The ground-state spin of spins 1/2 on an 11-site fragment of the triangular lattice

All 11 sites have spin s = 1/2. H = Σ J Sᵢ·Sⱼ over 16 bonds:
J = 2 on 1–2, 1–5, 4–5, 8–10, 9–10, 9–11
J = 1 on 1–4, 8–9
J = −1 on 2–5, 3–4, 3–6, 4–6, 6–7, 6–8, 7–8, 10–11
Without diagonalizing, which total spin from 1/2 to 11/2 has the least energy E(S)? M is the total Sᶻ.

Bounds are rounded outwards (lower ones down, upper ones up). Differences and the percentage come from the printed bounds.

Lieb–Mattis fails on the loop 1–4–5–1, with its 3 antiferromagnetic bonds. A best collinear state turns 2, 5, 10, 11 down and frustrates 1–4, 8–9, for an energy −5.5 + 2×0.5 = −4.5 and |M| = 3/2.

S(A) sums the spins on the sites A, and a ⊗ b → c gives the sizes of two spins and of their sum. In a coupled state Sᵢ acts as gᵢS(A) (projection theorem), with g = 1 at first. Joining A to B adds the energy K times the product S(A)·S(B), where K = Σ J gᵢgⱼ over the bonds between them:
  Align S(2,5) to 1: g = 1/2, inner bonds −1×0.25 = −0.25.
  Align S(3,4,6) to 3/2: g = 1/3, inner bonds −3×1×0.25 = −0.75.
  Align S(7,8) to 1: g = 1/2, inner bonds −1×0.25 = −0.25.
  Align S(10,11) to 1: g = 1/2, inner bonds −1×0.25 = −0.25.
  S₉ with S(10,11), 1/2 ⊗ 1 → 1/2: product (0.75 − 0.75 − 2)/2 = −1, K = 2×2×(1/2) = 2, energy −2; g scales by (0.75 − 1)/0.75 = −1/3 and 4/3.
  S₁ with S(2,5), 1/2 ⊗ 1 → 1/2: product (0.75 − 0.75 − 2)/2 = −1, K = 2×2×(1/2) = 2, energy −2; g scales by (0.75 − 1)/0.75 = −1/3 and 4/3.
  S(7,8) with S(9,10,11), 1 ⊗ 1/2 → 1/2: product (0.75 − 2 − 0.75)/2 = −1, K = 1×(−1/3)×(1/2) + 2×(1/2)×(2/3) = 0.5, energy −0.5; g scales by (2 − 1)/0.75 = 4/3 and −1/3.
  S(3,4,6) with S(7…11), 3/2 ⊗ 1/2 → 2: product (6 − 3.75 − 0.75)/2 = 0.75, K = −2×1×(1/3)×(2/3) = −4/9, energy −1/3; g scales by (3.75 + 0.75)/6 = 3/4 and 1/4.
  S(1,2,5) with S(3,4,6…11), 1/2 ⊗ 2 → 3/2: product (3.75 − 0.75 − 6)/2 = −1.5, K = 1×(−1/3)×(1/4) + 2×(1/4)×(2/3) = 0.25, energy −0.375.
So min E ≤ −3×0.25 − 0.75 − 2×2 − 0.5 − 1/3 − 0.375 = −161/24, with S = 3/2. A matrix-product state certifies E(3/2) ≤ −7.4227. Any sector with a lower bound above that is out.

Split H − M into solvable pieces, whose minima add up to a lower bound. M′ is a piece's own M:
  S₁·S₂ − M′ is least at 1/2 ⊗ 1/2 → 0: −0.75 − 1×0 = −0.75; likewise S₉·S₁₁
  −S₂·S₅ is least at 1/2 ⊗ 1/2 → 1: −0.25; likewise S₁₀·S₁₁
  −S₃·S₄ is least at 1/2 ⊗ 1/2 → 1: −0.25; likewise S₇·S₈
  −S₃·S₆ is least at 1/2 ⊗ 1/2 → 1: −0.25; likewise S₆·S₇
  S₄·S₅ − M′ is least at 1/2 ⊗ 1/2 → 0: −0.75 − 1×0 = −0.75; likewise S₈·S₁₀
  −S₄·S₆ is least at 1/2 ⊗ 1/2 → 1: −0.25; likewise S₆·S₈
  S₁·S(2,5) is least at 1/2 ⊗ 1 → 1/2: −1; likewise S₉·S(10,11)
  0.5 S(1,4,5)² is least at spin 1/2: 0.5×0.75 = 0.375; likewise S(8,9,10)²
Bonds in several pieces get their full J: 2×1 = 2 on 1–2, 1–5, 4–5 (and bonds equivalent by symmetry). The pieces' fields total 1 on 1, 2, 4, 5, 8, 9, 10, 11; 0 on 3, 6, 7. The field missing on single spins costs at most 3×1×(1/2) = 1.5. Subtract the squares' s(s+1) terms, 2.25. The sum is −2×0.75 − 2×0.25 − 2×0.25 − 2×0.25 − 2×0.75 − 2×0.25 − 2×1 + 2×0.375 − 1.5 − 2.25 = −10, so at M = S, E(S) ≥ −10 + S. That reaches −7.4227 at S ≈ 2.58, and excludes S ≥ 7/2.

A moment bound minimizes ⟨H⟩ requiring only ⟨O†O⟩ ≥ 0 for spin polynomials O of a given degree (at degree 3, scalars and vectors on connected sites), and that S² acts as S(S+1) in the moments used. Optimality adds two facts about a sector's lowest state: ⟨[H, Sᵢ·Sⱼ×Sₖ]⟩ = 0, and ⟨[O, [H, O]]⟩ ≥ 0 for O = Σ c Sᵢ·Sⱼ. Certified bounds on E(S) (costs are for S = 3/2):
S | multiplets | degree 1 (30 moments, <0.1 s) ≥ | degree 2 (540, 0.5 s) ≥ | + optimality (540, 1 s) ≥ | + degree 3 (1266, 3 s) ≥ | trial ≤
1/2 | 132 | −11.7440 | −6.8562 | −6.8506 | −6.8448 | −6.8446
3/2 | 165 | −12.8849 | −7.4256 | −7.4241 | −7.4229 | −7.4227
5/2 | 110 | −13.4010 | −6.6311 | −6.5725 | −6.5186 | −6.5182
The spins not listed are already excluded.

Degree 1 removes none; degree 2 removes S = 1/2 and 5/2. E(3/2) is enclosed to 0.0002 (0.0027% of 7.4227). So the ground state has S = 3/2, as the collinear state suggests. The lowest level of another spin lies between −6.8448 + 7.4227 = 0.5779 and −6.8446 + 7.4229 = 0.5783 higher.

Uncertified mean ⟨Sᶻᵢ⟩ at M = S = 3/2 in the last relaxation (trial state in brackets): 0.06 (0.06) on {1,9}, −0.09 (−0.09) on {2,11}, 0.47 (0.47) on {3,7}, 0.24 (0.24) on {4,8}, −0.17 (−0.17) on {5,10}, 0.47 (0.47) on {6}. Over all sites they add up to M, apart from rounding.